Spin conditions in density-matrix bounds: HBeMg, (3e, 7o)

The model geometry is linear, with these bond lengths in Å: Mg–Be 2.59; Be–H 1.36. H is the Coulomb Hamiltonian of 3 electrons in the 7 natural orbitals of a ²A₁ CASSCF/cc-pVDZ solution, with 7 inner orbitals (5 a₁, 1 b₁, 1 b₂) kept full. This finite model is defined by its integrals in double precision, and its lower bounds say nothing about the continuum.

Orbitals (C2v labels; main atomic weights):
1 (a₁): σ(Mg–Be); Mg 3s 54%, Be 2s 30%
2 (a₁): mixed σ; Mg 3s 39%, Mg 3p 32%
3 (b₁), 4 (b₂): π(Mg–Be); Mg 3p 47%, Be 2p 35%, non-valence 18%
5 (a₁): σ*(Mg–Be); Mg 3p 56%, Be 2p 20%, non-valence 10%
6 (b₁), 7 (b₂): π*(Mg–Be); Mg 3p 47%, Be 2p 31%, non-valence 22%

The determinant Φ with occupations |2100000⟩ and unpaired spins up lies at −214.7723 hartree. E is H's lowest doublet eigenvalue, in millihartree (mEh) from there, and −E will be called the correlation energy. How much does each way of imposing the spin tighten the lower bound, and can the bounds order the doublet and the quartet of this H?

Energy bounds are rounded outwards (lower ones down, upper ones up). The gaps and percentages that follow come from the printed numbers, and are rounded up where marked ≤.

⟨H⟩ is linear in the one- and two-electron density matrices (the moments), so its minimum under conditions that every state obeys is a lower bound, here certified in interval arithmetic. The minimizing moments are called the optimum. With annihilators a, occupations n = a†a and their total N, ⟨B†B⟩ ≥ 0 for any linear combination B of monomials aa (D), a†a† (Q) or a†a (G). For aaa (T1) or a†aa (T2), the three-electron terms cancel in ⟨B†B + BB†⟩ ≥ 0. T2′ is ⟨B†B + CC†⟩ ≥ 0, where C is of type a†aa and B adds single annihilators to it.

Full CI (32 ²A₁ functions) gives a state Ψ with the leading weights |2100000⟩ 0.933, |0120000⟩ 0.015, |0102000⟩ 0.015, |1100100⟩ 0.011, |1010010⟩ 0.0078, |1001001⟩ 0.0078 and occupations 1.895, 0.983, 0.038, 0.038, 0.023, 0.011, 0.011. Ψ proves E ≤ −37.194 and is numerically exact, so a lower bound's gap to that is its own slack. The lowest quartet (⁴B₁, led by |1110000⟩ 0.917, |1100010⟩ 0.058) is at most 95.389.

With only ⟨X(N − 3)⟩ = 0, for X = 1 or a†a, every spin is admitted. ⟨X(S_z − 1/2)⟩ = 0 admits every S ≥ 1/2. ⟨S²⟩ = 3/4 can also be put on spin-averaged moments. One can also fix ⟨S²⟩ together with any S_z of the doublet. In the top component, S_z = 1/2, which is Ψ's and has 2 ↑ and 1 ↓ electrons, ⟨S₋S₊⟩ = 3/4 − 1/2×3/2 = 0, so ⟨XS₊⟩ = 0 as well.

Lower bounds on E, with gaps over the correlation energy:
imposed | moments | DQG | DQG+T1 | DQG+T1+T2′ | seconds | ⟨S²⟩ at DQG
no spin | 209 | −40.87 (9.9%) | −40.59 (9.1%) | −37.267 (0.20%) | 0.05/0.09/0.6 | 0.71
S², averaged | 209 | −40.58 (9.1%) | −40.36 (8.5%) | −37.262 (0.18%) | 0.05/0.09/0.5 | 0.75
S_z = 1/2 alone | 503 | −37.474 (0.75%) | −37.465 (0.73%) | −37.195 (≤ 0.0027%) | 0.2/0.4/2.0 | 0.75
S², S_z = 1/2, S₊ | 503 | −37.464 (0.73%) | −37.454 (0.70%) | −37.195 (≤ 0.0027%) | 0.2/0.3/1.9 | 0.75

The top component closes 92% of the averaged DQG gap. In a true doublet, the projection theorem gives that component's n↑, n↓ = n/2 ± 2/3 ⟨s·S⟩ for an orbital with occupation n and spin s. At the DQG optima (uncertified):
orbital | n↑, n↓ in Ψ | top component | averaged n | averaged ⟨s·S⟩ | implied n↑, n↓
1 | 0.959, 0.935 | 0.958, 0.935 | 1.885 | −0.003 | 0.941, 0.945
2 | 0.973, 0.009 | 0.972, 0.009 | 0.972 | 0.732 | 0.974, −0.002
3 | 0.018, 0.020 | 0.018, 0.021 | 0.047 | 0.008 | 0.029, 0.018
4 | 0.018, 0.020 | 0.018, 0.021 | 0.047 | 0.008 | 0.029, 0.018
5 | 0.016, 0.007 | 0.017, 0.007 | 0.024 | 0.003 | 0.014, 0.010
6 | 0.007, 0.004 | 0.008, 0.004 | 0.013 | 0.001 | 0.007, 0.006
7 | 0.007, 0.004 | 0.008, 0.004 | 0.013 | 0.001 | 0.007, 0.006
No doublet has n₂↓ = −0.002.

Even in the top component, the DQG optimum violates T2, for example on orbitals 1 [σ(Mg–Be)], 2 [mixed σ], 3 [π(Mg–Be)] and 6 [π*(Mg–Be)]. Take B₁ = a†₃↓a₂↑a₁↑ and B₂ = a†₃↓a₆↑a₃↑ (braces are anticommutators).
rounded mean of | Ψ | DQG
{B₁†, B₁} = n₁↑n₂↑(1−n₃↓) + (1−n₁↑)(1−n₂↑)n₃↓ = n₃↓ + n₁↑n₂↑ − n₁↑n₃↓ − n₂↑n₃↓ | 0.9348 | 0.9350
{B₂†, B₂} = n₃↑(1−n₃↓)n₆↑ + (1−n₃↑)n₃↓(1−n₆↑) | 0.0006 | 0.0003
{B₁†, B₂} = [(1−n₃↓) + n₃↓]a†₁↑a†₂↑a₆↑a₃↑ = a†₁↑a†₂↑a₆↑a₃↑ | 0.0237 | 0.0267
For B = B₁ − 24B₂, the last column gives ⟨B†B + BB†⟩ = 0.9350 + 576×0.0003 − 48×0.0267 = −0.1738, against 0.1428 in Ψ. Alone, this 2×2 block gives E ≥ −37.459, closing 1.9% of the gap.

With averaged moments, the DQG optimum violates T1, for example on orbitals 1 [σ(Mg–Be)], 2 [mixed σ], 3, 4 [π(Mg–Be)] and 5 [σ*(Mg–Be)]. Take B₁ = a₅↓a₅↑a₃↑, B₂ = a₄↓a₄↑a₃↑, B₃ = a₃↑a₁↓a₁↑ and B₄ = a₃↑a₂↓a₂↑.
rounded mean of | averaged Ψ | DQG
{B₁†, B₁} = n₃↑n₅↑n₅↓ + (1−n₃↑)(1−n₅↑)(1−n₅↓) = 1 − n₃↑ − n₅↑ − n₅↓ + n₃↑n₅↑ + n₃↑n₅↓ + n₅↑n₅↓ | 0.9625 | 0.9599
{B₂†, B₂} = n₃↑n₄↑n₄↓ + (1−n₃↑)(1−n₄↑)(1−n₄↓) | 0.9577 | 0.9503
{B₃†, B₃} = n₁↑n₁↓n₃↑ + (1−n₁↑)(1−n₁↓)(1−n₃↑) | 0.0228 | 0.0356
{B₄†, B₄} = n₂↑n₂↓n₃↑ + (1−n₂↑)(1−n₂↓)(1−n₃↑) | 0.0151 | 0.0219
{B₁†, B₂} = [n₃↑ + (1−n₃↑)]a†₅↑a†₅↓a₄↓a₄↑ = a†₅↑a†₅↓a₄↓a₄↑ | 0.0080 | 0.0107
{B₁†, B₃} = [n₃↑ + (1−n₃↑)]a†₅↑a†₅↓a₁↓a₁↑ = a†₅↑a†₅↓a₁↓a₁↑ | −0.0604 | −0.0751
{B₁†, B₄} = [n₃↑ + (1−n₃↑)]a†₅↑a†₅↓a₂↓a₂↑ = a†₅↑a†₅↓a₂↓a₂↑ | −0.0003 | 0.0017
{B₂†, B₃} = [n₃↑ + (1−n₃↑)]a†₄↑a†₄↓a₁↓a₁↑ = a†₄↑a†₄↓a₁↓a₁↑ | −0.1177 | −0.1325
{B₂†, B₄} = [n₃↑ + (1−n₃↑)]a†₄↑a†₄↓a₂↓a₂↑ = a†₄↑a†₄↓a₂↓a₂↑ | −0.0002 | 0.0027
{B₃†, B₄} = [n₃↑ + (1−n₃↑)]a†₁↑a†₁↓a₂↓a₂↑ = a†₁↑a†₁↓a₂↓a₂↑ | −0.0003 | −0.0186
For B = B₁ + 2B₂ + 12B₃ + 9B₄, the last column gives ⟨B†B + BB†⟩ = 0.9599 + 4×0.9503 + 144×0.0356 + 81×0.0219 + 4×0.0107 − 24×0.0751 + 18×0.0017 − 48×0.1325 + 36×0.0027 − 216×0.0186 = −0.3480, against 2.1550 in the averaged Ψ.

With averaged moments, the DQG optimum violates T2, for example on orbitals 1 [σ(Mg–Be)] and 2 [mixed σ]. Take B₁ = n₁↓a₁↑, B₂ = n₂↑a₁↑, B₃ = n₂↓a₁↑ and B₄ = a†₁↓a₂↓a₂↑.
rounded mean of | averaged Ψ | DQG
{B₁†, B₁} = n₁↑n₁↓ + (1−n₁↑)n₁↓ = n₁↓ | 0.947 | 0.942
{B₂†, B₂} = n₁↑n₂↑ + (1−n₁↑)n₂↑ | 0.491 | 0.486
{B₃†, B₃} = n₁↑n₂↓ + (1−n₁↑)n₂↓ | 0.491 | 0.486
{B₄†, B₄} = (1−n₁↓)n₂↑n₂↓ + n₁↓(1−n₂↑)(1−n₂↓) | 0.011 | 0.015
{B₁†, B₂} = n₁↑n₁↓n₂↑ + (1−n₁↑)n₁↓n₂↑ = n₁↓n₂↑ | 0.471 | 0.466
{B₁†, B₃} = n₁↑n₁↓n₂↓ + (1−n₁↑)n₁↓n₂↓ = n₁↓n₂↓ | 0.467 | 0.462
{B₁†, B₄} = a†₁↑a†₁↓a₁↓a†₁↓a₂↓a₂↑ = a†₁↑a†₁↓a₂↓a₂↑ | 0.000 | −0.019
{B₂†, B₃} = n₁↑n₂↑n₂↓ + (1−n₁↑)n₂↑n₂↓ = n₂↑n₂↓ | 0.002 | 0.000
{B₂†, B₄} = a†₁↓a₂↓a₂↑a†₁↑a†₂↑a₂↑ = −a†₁↑a†₁↓a₂↓a₂↑ | 0.000 | 0.019
{B₃†, B₄} = a†₁↓a₂↓a₂↑a†₁↑a†₂↓a₂↓ = −a†₁↑a†₁↓a₂↓a₂↑ | 0.000 | 0.019
For B = B₁ − B₂ − B₃ + B₄, the last column gives ⟨B†B + BB†⟩ = 0.942 + 0.486 + 0.486 + 0.015 − 2×0.466 − 2×0.462 − 2×0.019 + 2×0.000 − 2×0.019 − 2×0.019 = −0.041, against 0.068 in the averaged Ψ.

The quartet is bounded with averaged moments and ⟨S²⟩ = 15/4. With the top component's bounds and the two trial energies, that encloses its height above the doublet.
conditions | quartet ≥ | at least | at most
DQG | 94.906 | 94.906 − (−37.194) = 132.100 | 95.389 − (−37.464) = 132.853
DQG+T1 | 94.906 | 94.906 − (−37.194) = 132.100 | 95.389 − (−37.454) = 132.843
DQG+T1+T2′ | 95.350 | 95.350 − (−37.194) = 132.544 | 95.389 − (−37.195) = 132.584
DQG proves that the doublet is the lower of the two in these orbitals, and the last rung pins the splitting to a width of 0.040, or 0.030% of the trial energies' difference.